Foreseeing from small pieces where a 2-RDM bound needs help: 6 electrons in 6 orbitals of AlB at 3.00 Å

AlB, with its nuclei 3.00 Å apart along z. We keep 6 electrons in 6 localized RHF/cc-pVDZ orbitals, and freeze the other 12. Filled in the mean field: 1 = s(B), 2 = s(Al), 3 = πx(Al–B). Empty: 4 = pz(B), 5 = πx*(Al–B), 6 = pz(Al).

H = Σ h_pq E_pq + ½ Σ (pq|rs)(E_pq E_rs − δ_qr E_ps), where E_pq = a_p†a_q + b_p†b_q, and a and b annihilate up and down electrons. Our bounds are for this finite model, defined by these rounded integrals, with h_pq = h_qp, (pq|rs) = (qp|rs) = (rs|pq) and all others zero. Repulsion integrals under 4 were replaced by their mean field. All energies are in millihartree.
h11 = −1879, h22 = −1536, h33 = −1451, h44 = −1648, h55 = −1381, h66 = −1311, h12 = −52, h14 = 106, h16 = 58, h24 = 43, h26 = −136, h35 = 162, h46 = 46
(11|11) = 453, (11|22) = 175, (11|33) = 318, (11|44) = 457, (11|55) = 276, (11|66) = 199, (22|22) = 355, (22|33) = 212, (22|44) = 177, (22|55) = 262, (22|66) = 320, (33|33) = 274, (33|44) = 311, (33|55) = 257, (33|66) = 215, (44|44) = 497, (44|55) = 273, (44|66) = 201, (55|55) = 271, (55|66) = 247, (66|66) = 317
(13|13) = 53, (14|14) = 96, (15|15) = 36, (16|16) = 15, (23|23) = 21, (24|24) = 7, (25|25) = 43, (26|26) = 68, (34|34) = 14, (35|35) = 93, (36|36) = 10, (45|45) = 11, (46|46) = 4, (56|56) = 13
(11|12) = 6, (11|14) = −10, (11|16) = −50, (11|24) = −29, (11|26) = 40, (11|35) = −125, (11|46) = 10, (22|14) = −30, (22|16) = 22, (22|24) = 23, (22|35) = 65, (33|12) = 6, (33|14) = −18, (33|16) = −20, (33|24) = −10, (33|26) = 31, (33|35) = −55, (33|46) = 5, (44|12) = 6, (44|16) = −49, (44|24) = −33, (44|26) = 41, (44|35) = −120, (44|46) = 11, (55|14) = −15, (55|16) = −10, (55|26) = 15, (55|35) = −13, (55|46) = 5, (66|12) = 5, (66|14) = −35, (66|16) = 18, (66|24) = 13, (66|26) = 6, (66|35) = 40
(12|14) = −12, (12|26) = 11, (13|15) = −43, (13|23) = 5, (13|25) = 6, (13|56) = 13, (14|26) = −11, (14|35) = −10, (14|46) = −13, (15|25) = −5, (15|36) = 6, (15|56) = −8, (16|24) = 7, (16|35) = 31, (23|25) = 30, (23|36) = 6, (23|45) = 6, (24|26) = −5, (24|35) = 21, (25|36) = 5, (25|45) = 6, (26|35) = −11, (34|45) = −11, (36|56) = 7

We want to raise a lower bound on the energy E of the lowest singlet. In a large molecule, trying every condition would be too slow. Can small pieces of it, as in the method of increments, tell us which to add? The variational 2-RDM (two-electron reduced density matrix) lower bound, or bootstrap, is a semidefinite program. Its unknowns are the one- and two-body moments (expectation values), and it minimizes ⟨H⟩ under conditions that the true state meets. The moments that it finds, the minimizer, need not be those of any state. They can be taken real, and averaged over spin rotations and the changes of orbitals' signs that leave H unchanged. We start with the sum rules ⟨N⟩ = 6, ⟨E_pq N⟩ = 6⟨E_pq⟩ and ⟨S²⟩ = 0, and with ⟨O†O⟩ ≥ 0 for every O that removes two electrons (the P condition), adds two (Q) or moves one (G). At each step we try several further conditions, and keep the cheapest that gains at least half as much as the best.

For orbital 1, say, α1 = a1†a1, β1 = b1†b1, α1′ = 1 − α1, n1 = E11, m1 = 2 − n1, q1 = n1 − 1, S1 is its spin, and z1, s1 and d1 project on zero, single and double occupation. A configuration lists the number of electrons in each orbital. The upper bound comes from a truncated configuration-interaction (CI) trial state, here multireference CISD (up to two electrons moved from 221100 or 221001), at −6067.815. Its main configurations, with their weights rounded down, are 221100 49.8%, 221001 35.2%, 220110 7.6%, 220011 1.8%, 022110 0.68%, 021201 0.66%. We build several such states with the help of full CI, which is affordable here, and pick one with a small error. Full CI also guides the search, by showing how much is left to gain. Numbers are computed in floating point unless they are called proved. Proved bounds are rounded outwards. Unproved energies and gains can be off by 1 in their last digit, as we round them so that they add up. Working uses the printed numbers, an expectation value given without working uses the unrounded moments, and a 0 may be a small number rounded.

We group each empty orbital with the filled one with which it has the largest exchange integral (pq|pq), which gives {1,4}, {2,6} and {3,5}. A piece is a few of these groups, with the other orbitals frozen at their mean-field occupations. P, Q and G are exact for two electrons or two holes, so the error starts with pairs of groups. We compare them with the lowest singlet of each such piece that has two to four empty orbitals.
piece | filled orbitals | largest integral that excites both | gap
{1,2,4,6} | s(B) and s(Al) | (14|26) = −11 | 1.069
{1,3,4,5} | s(B) and πx(Al–B) | (14|35) = −10 | 1.235
{2,3,5,6} | s(Al) and πx(Al–B) | (26|35) = −11 | 2.356
If these errors simply added, the whole bound's would be 4.660.

Step 1. P, Q and G give −6099.054, which leaves a gap of 31.239. We show a few of the moments, rounded, in units of 10⁻³. We mostly pick ones that differ a lot from the trial state's, or that a test below depends on.
moment | meaning | trial state | minimizer
s3 | πx(Al–B) singly occupied | 888 | 620
z1 | s(B) empty | 19 | 54
S1·S6 | spin correlation of s(B) and pz(Al) | −5 | −18
S3·S6 | spin correlation of πx(Al–B) and pz(Al) | −276 | −171
S4·S6 | spin correlation of pz(B) and pz(Al) | −3 | −141
E53² | a pair from πx(Al–B) to πx*(Al–B) | 0 | −138
E62² | a pair from s(Al) to pz(Al) | −93 | −239
Against the trial state, the minimizer changes the terms of H that move no electrons by +38.10. Among the others, it saves most on moving a pair from πx(Al–B) to πx*(Al–B) (−12.79), then a pair from s(Al) to pz(Al) (−9.92), then an electron from pz(B) to pz(Al) (−8.91).

To find the numbered tests, we scan thousands of simple inequalities at the minimizer, and pick a few that it breaks, favouring short ones with a large estimated gain.

(1) The spin of s(B) can't pair fully with πx(Al–B) and pz(Al) at once. They have spin j ≤ 1, and its product with a spin ½ is at least −(j + 1)/2. So S1·(S3 + S6) ≥ −s1.
⟨s1 + S1·S3 + S1·S6⟩ = 11 + (−6) + (−18) = −13, which is impossible. The trial state gives 3.

(2) An odd number of electrons in pz(Al) leaves a net spin. With Y = n6 − 1 and T = 2 S1 + S6, Y + 2Tz is odd, so its square is at least 1, and averaging over rotations gives 3Y² + 4T² ≥ 3.
⟨Y²⟩ = ⟨1 − n6 + 2 d6⟩ = 1000 − 479 + 2(28) = 577
⟨T²⟩ = ⟨3 s1 + ¾ s6 + 4 S1·S6⟩ = 3(11) + ¾(422) + 4(−18) = 277.5
⟨3Y² + 4T² − 3⟩ = 3(577) + 4(277.5) − 3000 = −159, which is impossible. The trial state gives 56.

Erdahl's T1 condition is ⟨O†O + OO†⟩ ≥ 0 for any sum O of products of three annihilators. The three-body terms cancel. T2 is like T1, but for products of a creator followed by two annihilators. Braces limit O to some orbitals. Doublet or quartet limits O to that spin. We can ask that a few orbitals have a positive reduced density matrix, with only the electron numbers and spins that the other orbitals can complete. Its higher moments are new unknowns, shared with any other condition on those orbitals.
A condition's cost is its number of Lagrange multipliers: one for an equation or inequality, and r(r + 1)/2 for each spin block with r rows, which makes 2034 for P, Q and G. Its gain is the rise in the bound when we add it and solve again. Its gain in its piece is defined in the same way, for the piece made of its own orbitals, with the conditions kept so far that lie there.
condition | cost | gain in its piece | gain
T1 on {1,2,4,6} | 220 | 1.031 | 4.180
T1 on {1,3,4,5} | 220 | 1.074 | 2.013
T1 on {2,3,5,6} | 220 | 2.207 | 3.364
quartet T2 on {1,2,4,6} | 300 | 1.031 | 3.610
quartet T2 on {1,3,4,5} | 300 | 1.074 | 1.182
density matrix of {2,3,5,6} | 860 | 2.356 | 7.816
We keep T1 on {1,2,4,6}, and the gap falls to 27.059.

Step 2.
moment | meaning | trial state | minimizer
s3 | πx(Al–B) singly occupied | 888 | 607
z1 | s(B) empty | 19 | 52
S1·S4 | spin correlation of s(B) and pz(B) | 0 | 10
S4·S6 | spin correlation of pz(B) and pz(Al) | −3 | −111
E53² | a pair from πx(Al–B) to πx*(Al–B) | 0 | −141

The negative eigenvalues of the whole T1 matrix, over spin orbitals, add up to −954 in those units, with most weight on products of the orbitals 135 (9%), 256 (9%), 134 (8%) and 235 (7%). Those of T2 add up to −3673, led by 5†34 (3%), 1†15 (3%), 5†35 (3%) and 2†23 (2%).

(3) The spin of pz(B) can couple to s(B) only while that holds one electron, and S1·S4 is −¾ in a singlet and ¼ in a triplet. So S1·S4 ≤ ¼ s1.
⟨¼ s1 − S1·S4⟩ = ¼(14) − 10 = −6.5, which is impossible. The trial state gives 2.6.

(4) W = S1·S6 − S1·S4 vanishes unless s(B) has an unpaired electron. If only orbital 6 has one too, W ≥ −¾, and if only 4 has, W ≥ −¼. If both have, W is 0 in the quartet and ±½√3 in the doublets. So, rounding down, W ≥ −⅞ s1.
⟨⅞ s1 + S1·S6 − S1·S4⟩ = ⅞(14) + (−20) − 10 = −17.75, which is impossible. The trial state gives 4.8.

condition | cost | gain in its piece | gain
T1 on {1,3,4,5} | 220 | 1.074 | 0.701
quartet T2 on {1,2,4,6} | 300 | 0.000 | 2.801
quartet T2 on {2,3,5,6} | 300 | 2.207 | 0.198
density matrix of {1,3,4,5} | 860 | 1.235 | 5.003
density matrix of {2,3,5,6} | 860 | 2.356 | 6.492
We keep the density matrix of {2,3,5,6}, and the gap falls to 20.567.

Step 3.
moment | meaning | trial state | minimizer
s3 | πx(Al–B) singly occupied | 888 | 563
z1 | s(B) empty | 19 | 52
S1·S6 | spin correlation of s(B) and pz(Al) | −5 | −17
S4·S6 | spin correlation of pz(B) and pz(Al) | −3 | −103
E53² | a pair from πx(Al–B) to πx*(Al–B) | 0 | −135

(5) The spin of s(B) can't pair fully with s(Al), πx(Al–B) and pz(Al) at once. They have spin j ≤ 3/2. So S1·(S2 + S3 + S6) ≥ −(5/4) s1.
⟨(5/4) s1 + S1·S2 + S1·S3 + S1·S6⟩ = (5/4)(11) + (−2) + (−3) + (−17) = −8.25, which is impossible. The trial state gives 5.3.

T2′ extends T2 by letting each of its two squares add its own single annihilators, on any of the same orbitals, to O.
condition | cost | gain in its piece | gain
quartet T2 on {1,2,4,6} | 300 | 0.000 | 2.228
quartet T2 on {1,3,4,5} | 300 | 1.074 | 0.366
quartet T2 on {2,3,5,6} | 300 | 0.000 | 0.000
density matrix of {1,3,4,5} | 860 | 1.235 | 3.906
T2′ on {1,3,4,5} | 2928 | 1.227 | 1.944
We keep quartet T2 on {1,2,4,6}, and the gap falls to 18.339.

Step 4.
moment | meaning | trial state | minimizer
s3 | πx(Al–B) singly occupied | 888 | 603
m1n4 | holes in s(B) times electrons in pz(B) | 61 | 140
m1n5 | holes in s(B) times electrons in πx*(Al–B) | 37 | 124
S4·S6 | spin correlation of pz(B) and pz(Al) | −3 | −84
E53² | a pair from πx(Al–B) to πx*(Al–B) | 0 | −130
Against the trial state, the minimizer changes the terms of H that move no electrons by +26.29. Among the others, it saves most on moving a pair from πx(Al–B) to πx*(Al–B) (−12.11), then a pair from s(B) to pz(B) (−9.67), then a pair from s(Al) to pz(Al) (−6.28).

The negative eigenvalues of T1 add up to −489, led by 134 (13%), 256 (10%), 145 (9%) and 136 (8%). Those of T2 add up to −1767, led by 1†15 (4%), 6†34 (4%), 1†13 (3%) and 1†14 (3%).

(6) This tests the amplitude for moving two electrons from πx(Al–B) and pz(B) to πx*(Al–B) and pz(Al) with the T1 operators u = b1a3a4, v = b1a4a5 and w = b1a5a6, writing (u,v) for ⟨u†v + vu†⟩.
(u,u) = ⟨β1α3α4 + β1′α3′α4′⟩ = ⟨¼ m1 + ¼ n4 − ¼ m1q3 − ¼ m1n4 + ¼ q3n4 − ⅓ S1·S3 − ⅓ S1·S4 + ⅓ S3·S4⟩ = ¼(108) + ¼(609) − ¼(13) − ¼(140) + ¼(−190) − ⅓(−11) − ⅓(8) + ⅓(−260) ≈ 7.8
(v,v) = ⟨β1α4α5 + β1′α4′α5′⟩ = ⟨½ m1 − ¼ m1n4 − ¼ m1n5 + ¼ n4n5 − ⅓ S1·S4 − ⅓ S1·S5 + ⅓ S4·S5⟩ = ½(108) − ¼(140) − ¼(124) + ¼(171) − ⅓(8) − ⅓(−1) + ⅓(−51) ≈ 11.4
(w,w) = ⟨β1α5α6 + β1′α5′α6′⟩ = ⟨½ m1 − ¼ m1n5 − ¼ m1n6 + ¼ n5n6 − ⅓ S1·S5 − ⅓ S1·S6 + ⅓ S5·S6⟩ = ½(108) − ¼(124) − ¼(75) + ¼(70) − ⅓(−1) − ⅓(−6) + ⅓(−18) ≈ 18.1
(u,v) = ⟨a5†a3β1′ − a5†a3α4⟩ = ⟨⅓ E53m1 − ⅙ E53n4 − ⅙ E51E13 + ⅙ E43E54⟩ = ⅓(−48) − ⅙(119) − ⅙(4) + ⅙(152) ≈ −11.2
(u,w) = ⟨a5†a6†a4a3⟩ = ⟨⅙ E53E64 − ⅙ E63E54⟩ = ⅙(103) − ⅙(35) ≈ 11.3
(v,w) = ⟨a6†a4β1′ − a6†a4α5⟩ = ⟨⅓ E64m1 − ⅙ E64n5 − ⅙ E61E14 + ⅙ E54E65⟩ = ⅓(−2) − ⅙(−20) − ⅙(−7) + ⅙(30) ≈ 8.8
For O = u + v − w, (O,O) = 7.8 + 11.4 + 18.1 + 2(−11.2) − 2(11.3) − 2(8.8) = −25.3, which is impossible. The trial state gives 12.8.

condition | cost | gain in its piece | gain
T1 on {1,3,4,5} | 220 | 1.074 | 0.894
quartet T2 on {1,3,4,5} | 300 | 1.074 | 0.537
quartet T2 on {2,3,5,6} | 300 | 0.000 | 0.000
density matrix of {1,2,4,6} | 860 | 0.038 | 3.746
density matrix of {1,3,4,5} | 860 | 1.235 | 3.193
T2′ on {1,2,4,6} | 2928 | 0.038 | 1.304
T2′ on {2,3,5,6} | 2928 | 0.000 | 0.000
We keep the density matrix of {1,2,4,6}, and the gap falls to 14.593.

Step 5. The unit is now 10⁻⁴.
moment | meaning | trial state | minimizer
q3 | excess electrons in πx(Al–B) | −890 | 492
s3 | πx(Al–B) singly occupied | 8880 | 6222
m1n4 | holes in s(B) times electrons in pz(B) | 608 | 1448
E53² | a pair from πx(Al–B) to πx*(Al–B) | 0 | −1635
E43E56 | electrons from πx(Al–B) to pz(B) and from pz(Al) to πx*(Al–B) | −1645 | −237

(7) This tests the amplitude for moving two electrons from πx(Al–B) and pz(Al) to pz(B) and πx*(Al–B) with the T1 operators u = b1a4a5, v = b1a3a4 and w = b1a3a6.
(u,u) = ⟨β1α4α5 + β1′α4′α5′⟩ = ⟨½ m1 − ¼ m1n4 − ¼ m1n5 + ¼ n4n5 − ⅓ S1·S4 − ⅓ S1·S5 + ⅓ S4·S5⟩ = 121
(v,v) = ⟨β1α3α4 + β1′α3′α4′⟩ = ⟨¼ m1 + ¼ n4 − ¼ m1q3 − ¼ m1n4 + ¼ q3n4 − ⅓ S1·S3 − ⅓ S1·S4 + ⅓ S3·S4⟩ = 88
(w,w) = ⟨β1α3α6 + β1′α3′α6′⟩ = ⟨¼ m1 + ¼ n6 − ¼ m1q3 − ¼ m1n6 + ¼ q3n6 − ⅓ S1·S3 − ⅓ S1·S6 + ⅓ S3·S6⟩ = 384
(u,v) = ⟨a5†a3β1′ − a5†a3α4⟩ = ⟨⅓ E53m1 − ⅙ E53n4 − ⅙ E51E13 + ⅙ E43E54⟩ = −129
(u,w) = ⟨a4†a5†a6a3⟩ = ⟨⅙ E43E56 − ⅙ E53E46⟩ = 241
(v,w) = ⟨−a6†a4β1′ + a6†a4α3⟩ = ⟨⅙ E64 − ⅓ E64m1 + ⅙ E64q3 + ⅙ E61E14 − ⅙ E34E63⟩ = −19
For O = 2u + v − w, (O,O) = 4(121) + 88 + 384 + 4(−129) − 4(241) − 2(−19) = −486, which is impossible. The trial state gives 237.

condition | cost | gain in its piece | gain
T1 on {1,3,4,5} | 220 | 1.074 | 0.649
T1 on {2,3,5,6} | 220 | 0.000 | 0.000
density matrix of {1,3,4,5} | 860 | 1.235 | 2.419
We keep the density matrix of {1,3,4,5}, and the gap falls to 12.174.

In one more step we solve with 4 conditions, but find none that narrows the gap, so we stop.

At four of the five steps, a condition with the largest gain in its piece also gained most in the whole. These five additions cost 3100. Leaving out each addition in turn would lose 0.000, 3.713, 0.000, 2.972 and 2.419. So quartet T2 on {1,2,4,6}, for one, could now be dropped. For comparison, P, Q and G would leave 14.536 with all of T1 at a cost of 2695, or 6.767 with all of T2′ at a cost of 30201.

For the conditions that we kept, the Lagrange multipliers write H as a constant plus terms with nonnegative expectation values (a sum-of-squares certificate, too long to print). Rounding them and the trial state, checking in exact arithmetic and rounding the result outwards proves −6079.990 ≤ E ≤ −6067.815.
Evaluating the certificate in the trial state shows where the remaining gap is, rounded so as to add up: 1.301 in P, 1.607 in Q, 4.289 in G, 2.014 in the density matrix of {2,3,5,6}, 1.351 in the density matrix of {1,2,4,6} and 1.612 in the density matrix of {1,3,4,5}. The other conditions have under 0.001 each. Full CI gives −6070.766, so 2.951 of the gap is the trial state's own error.